A one-dimensional cluster A₂BC with contact forces

The real line holds two bosons A of mass 1, one particle B of mass 9 and one particle C of mass 1. H = Σpᵢ²/2mᵢ + Σgᵢⱼδ(xᵢ − xⱼ) over six pairs (ħ = 1), where g(AA) = −1, g(AB) = −1, g(AC) = −2 and g(BC) = −3. Is A₂BC stable, and where is the bottom E of its spectrum?

Decimal bounds, including those on the margin of stability, are rounded outwards (lower ones down, upper ones up). Percentages come from the printed bounds.

A pair of reduced mass μ has the cusp exp(−κ|x|), with κ = −μg: κ(AA) = 1 × 1/2 = 1/2, κ(AB) = 1 × 9/10 = 9/10, κ(AC) = 2 × 1/2 = 1 and κ(BC) = 3 × 9/10 = 27/10. So A₂ is bound at −½ × 1/2 × 1 = −1/4, AB is bound at −½ × 9/10 × 1 = −9/20, AC is bound at −½ × 1 × 2 = −1 and BC is bound at −½ × 27/10 × 3 = −81/20.

Hall–Post: the internal kinetic energy is the sum of the pairs' relative ones with weights (mᵢ + mⱼ)/12, and each weight divides that pair's energy. That gives E ≥ −(1/4)/(1/6) − 2 × (9/20)/(5/6) − 2 × 1/(1/6) − (81/20)/(5/6) = −486/25 = −19.4400.

Barta: E is at least the least Hψ/ψ of any positive ψ. The product ψ of the six cusps cancels every δ, and decays in each gap at the rate a = Σκ of the pairs spanning it. With vᵢ = −∂ᵢ ln ψ/mᵢ, the six orderings up to reflection have
ordering | a | v | Hψ/ψ = −Σ½mv² | probability, rounded to sum to 1
AABC | 12/5, 19/5, 47/10 | −12/5, −7/5, −1/10, 47/10 | −72/25 − 49/50 − 9/200 − 2209/200 = −299/20 | 0.1843
AACB | 12/5, 19/5, 9/2 | −12/5, −7/5, −7/10, 1/2 | −72/25 − 49/50 − 49/200 − 9/8 = −523/100 | 0.1925
ABAC | 12/5, 51/10, 47/10 | −12/5, −3/10, 2/5, 47/10 | −72/25 − 81/200 − 2/25 − 2209/200 = −1441/100 | 0.1374
ABCA | 12/5, 51/10, 12/5 | −12/5, −3/10, 27/10, 12/5 | −72/25 − 81/200 − 729/200 − 72/25 = −981/100 | 0.2690
ACAB | 12/5, 51/10, 9/2 | −12/5, −27/10, 3/5, 1/2 | −72/25 − 729/200 − 9/50 − 9/8 = −783/100 | 0.1435
BAAC | 9/2, 51/10, 47/10 | −1/2, −3/5, 2/5, 47/10 | −9/8 − 9/50 − 2/25 − 2209/200 = −1243/100 | 0.0733
The least value, in AABC, proves E ≥ −299/20 = −14.9500. The probabilities go as 1/Πa, and averaging with their unrounded values gives E ≤ −10.4154.

The v need not be a gradient. Squaring ∂ᵢ + mᵢvᵢ proves E ≥ −max Σ½mv² whenever the separation speeds of two neighbours, before and after their exchange, add up to at least −2g: 2 for AA, 2 for AB, 4 for AC and 6 for BC. The optimum rounds to this, with v reversed and negated in mirror images.
ordering | v | Σ½mv²
AABC | −2.37, −1.37, 0, 3.77 | 10.85335
AACB | −3.15, −2.15, −1.48, 0.75 | 10.89895
ABAC | −2.04, −0.27, 0.36, 4.09 | 10.8377
ABCA | −2.27, −0.36, 2.64, 2.91 | 10.8785
ACAB | −3.19, −2.81, 0.52, 0.61 | 10.84575
BAAC | −0.53, −0.3, 0.7, 4.32 | 10.88525
In ABCA, for instance, AB has 1.91 + 0.09 = 2 with BACA, BC has 3 + 3 = 6 with ACBA and CA has 0.27 + 3.73 = 4 with ABAC. Hence E ≥ −10.89895.

For an upper bound, let the rate in a gap depend freely on the two groups that it separates: a = 2.5 for A–ABC, 5.2 for B–A₂C, 4.2 for C–A₂B, 4.1 for A₂–BC and 5.2 for AB–AC.
ordering | probability | v | Σ½mv² | contacts Σga
AABC | 0.2026 | −2.5, −1.6, −1/90, 4.2 | 13.23 | −2.5 − 4.1 − 12.6 = −19.2
AACB | 0.1636 | −2.5, −1.6, −1.1, 26/45 | 6.512 | −2.5 − 8.2 − 15.6 = −26.3
ABAC | 0.1597 | −2.5, −0.3, 1, 4.2 | 12.85 | −2.5 − 5.2 − 8.4 = −16.1
ABCA | 0.2683 | −2.5, −0.3, 2.7, 2.5 | 10.30 | −2.5 − 15.6 − 5 = −23.1
ACAB | 0.1290 | −2.5, −2.7, 0, 26/45 | 8.272 | −5 − 10.4 − 5.2 = −20.6
BAAC | 0.0768 | −26/45, 0, 1, 4.2 | 10.82 | −5.2 − 5.2 − 8.4 = −18.8
The unrounded entries give E ≤ −10.6041, and sums of 3, 8 and 24 such functions, with identical particles told apart and then symmetrized, give −10.6533, −10.6983 and −10.7090 (1.3 s).

Against E ≤ −10.7090, relative gaps are 82% for Hall–Post, 40% for Barta and 1.5% for the unrounded v, whose bound is −10.8646 (20 ms). Uncertified, the optimum's multipliers (and the trial state) give probability 0.267 (0.271) to ABCA, 0.225 (0.213) to AABC and 0.189 (0.171) to ABAC, the trial state's three likeliest orderings, while ⟨δ⟩ is 1.34 (1.35) for AA, 1.84 (1.89) for AB, 1.79 (1.72) for AC and 3.18 (3.12) for BC.

The same bound on the fragments gives thresholds of at least −6.8328 for A + ABC, −43/10 for A₂ + BC, at least −2.8728 for B + A₂C, at least −1.5439 for C + A₂B and −29/20 for AB + AC. So A₂BC is stable, by at least 3.8762, or about 36% of |E|.